A particle in a polyomino of 18 squares

· · · A · · ·
· · · B C D ·
· · · E F G ·
H I J K L M N
· O · · · P ·
· Q R · · · ·

A to R are unit squares. Bound the lowest eigenvalue λ of the continuum −∇² in the lettered region, with ψ = 0 on its walls. Then bound the probabilities of some well-occupied squares.

Bounds, including those on probabilities, are rounded outwards (lower ones down, upper ones up). Gaps and the probabilities' ranges come from the printed bounds.

Enlarging the region lowers λ, so the enclosing 7×6 box gives λ ≥ π²(1/49 + 1/36) ≥ 0.4755. Rounding it into a disc of the same area 18 also lowers it (Faber–Krahn), so λ ≥ 2.4048²π/18 ≥ 1.009. Along a wall-to-wall chord of length ℓ, the kinetic energy is at least π²/ℓ² per unit probability. Summed over the axis-parallel chords through a point, 1/ℓ² is 1/49 + 1/16 = 65/784 in K and M; 1/49 + 1/9 = 58/441 in I and L; 1/16 + 1/9 = 25/144 in B, D, E and G; 1/9 + 1/9 = 2/9 in C and F; 1/9 + 1/4 = 13/36 in Q; 1/49 + 1 = 50/49 in H, J and N; and no less in A, O, P and R. So λ ≥ 65π²/784 ≥ 0.8182.

The inscribed 3×3 rectangle BCDEFGKLM gives λ ≤ 2π²/9 ≤ 2.194. A better trial state mixes the normalized ground states of four rectangles, each extended by zero: u₁ on BCDEFGKLM (3×3, level 2.194), u₂ on HIJKLMN (7×1, level 10.08), u₃ on ABEK (1×4, level 10.49) and u₄ on DGMP (1×4, level 10.49). Where they overlap, (∫uᵢuⱼ, ∫∇uᵢ·∇uⱼ) is (0.257, 0.335) for u₁u₂; (0.319, 0.547) for u₁u₃ and u₁u₄; (0.114, 0.0941) for u₂u₃; (0.173, 0.142) for u₂u₄. These are rounded to the safe side, and ψ = 100u₁ + 3u₂ + 2u₃ + 2u₄ has ∫ψ² ≥ 10429.844 and ∫|∇ψ|² ≤ 22756.0732, so λ ≤ 2.182.

Hersch's method gives each shared edge its own number p, and adds p∫ψ² over that edge to the energy on one side and −p∫ψ² on the other, which changes nothing in total. Each square then separates into intervals with these Robin coefficients at their ends (∞ at walls), and λ is at least the lowest square's level. The table gives each interval's two coefficients and its ground state, with rounded constants and coordinates measured within the square, and adds up the exact levels, each rounded down.

square | x ends: ground state | y ends: ground state | level ≥
A | (∞, ∞): sin(πx) | (−2.82, ∞): sinh(2.80(1−y)) | 9.869 − 7.836 = 2.033
B | (∞, −0.38): sin(1.28x) | (−0.55, 2.82): sin(0.636(1−y) + 0.22) | 1.645 + 0.404 = 2.049
C | (0.38, 0.62): cos(0.955x − 0.38) | (−0.59, ∞): sin(1.06(1−y)) | 0.911 + 1.133 = 2.044
D | (−0.62, ∞): sin(1.03(1−x)) | (−0.65, ∞): sin(0.990(1−y)) | 1.057 + 0.979 = 2.036
E | (∞, −0.57): sin(1.09x) | (0.37, 0.55): cos(0.921y − 0.38) | 1.184 + 0.847 = 2.031
F | (0.57, 0.54): cos(1.01x − 0.52) | (0.52, 0.59): cos(1.01y − 0.48) | 1.014 + 1.013 = 2.027
G | (−0.54, ∞): sin(1.12(1−x)) | (0.22, 0.65): cos(0.881y − 0.24) | 1.259 + 0.775 = 2.034
H | (∞, −2.82): sinh(2.80x) | (∞, ∞): sin(πy) | −7.836 + 9.869 = 2.033
I | (2.82, −1.97): sinh(1.96x + 0.85) | (2.79, ∞): sin(2.43(1−y)) | −3.826 + 5.884 = 2.058
J | (1.97, −2.79): cosh(2.79x + 0.88) | (∞, ∞): sin(πy) | −7.805 + 9.869 = 2.064
K | (2.79, −0.56): sin(0.615x + 0.22) | (∞, −0.37): sin(1.29y) | 0.378 + 1.668 = 2.046
L | (0.56, 0.23): cos(0.848x − 0.58) | (∞, −0.52): sin(1.14y) | 0.719 + 1.309 = 2.028
M | (−0.23, 2.82): sin(1.00(1−x) + 0.34) | (2.82, −0.22): sin(1.01y + 0.34) | 1.007 + 1.024 = 2.031
N | (−2.82, ∞): sinh(2.80(1−x)) | (∞, ∞): sin(πy) | −7.836 + 9.869 = 2.033
O | (∞, ∞): sin(πx) | (2.04, −2.79): cosh(2.79y + 0.93) | 9.869 − 7.803 = 2.066
P | (∞, ∞): sin(πx) | (∞, −2.82): sinh(2.80y) | 9.869 − 7.836 = 2.033
Q | (∞, 2.82): sin(2.43x) | (∞, −2.04): sinh(1.96y) | 5.906 − 3.845 = 2.061
R | (−2.82, ∞): sinh(2.80(1−x)) | (∞, ∞): sin(πy) | −7.836 + 9.869 = 2.033

Hence λ ≥ 2.027, set by F. Subdividing tightens this. Each row below uses the optimal p on its grid for the lower bound, and Rayleigh–Ritz with piecewise biquadratic functions for the upper one. Graded parts grow as 1:3:5:… from both ends.

parts per side | numbers p | functions | lower | upper | gap/upper | time
1 | 21 | 43 | 2.033 | 2.117 | 4.0% | 6 ms
2 equal | 114 | 229 | 2.057 | 2.104 | 2.2% | 20 ms
4 equal | 516 | 1033 | 2.078 | 2.100 | 1.0% | 40 ms
8 equal | 2184 | 4369 | 2.0885 | 2.0982 | 0.46% | 0.2 s
8 graded | 2184 | 4369 | 2.0927 | 2.0974 | 0.22% | 0.2 s
16 graded | 8976 | 17953 | 2.0958 | 2.0972 | 0.067% | 1.1 s

The certificate's 2.027 closes 94% of the gap between Faber–Krahn's 1.009 and the upper bound 2.0972.

Add a potential ±v where the ground state has probability P. As a trial state it gives λ(±v) ≤ λ ± vP, so with λ ≤ 2.0972, Hersch's lower bounds on λ(+v) and λ(−v) confine P.

place | v | λ(+v) ≥ | λ(−v) ≥ | proved range of P | best trial state
F | 0.5 | 2.2664 | 1.9143 | 33.8% to 36.6% | 35.2%
L | 0.5 | 2.1528 | 2.0304 | 11.1% to 13.4% | 12.2%
G | 0.5 | 2.1510 | 2.0322 | 10.7% to 13.0% | 11.9%
E | 0.5 | 2.1496 | 2.0337 | 10.4% to 12.7% | 11.6%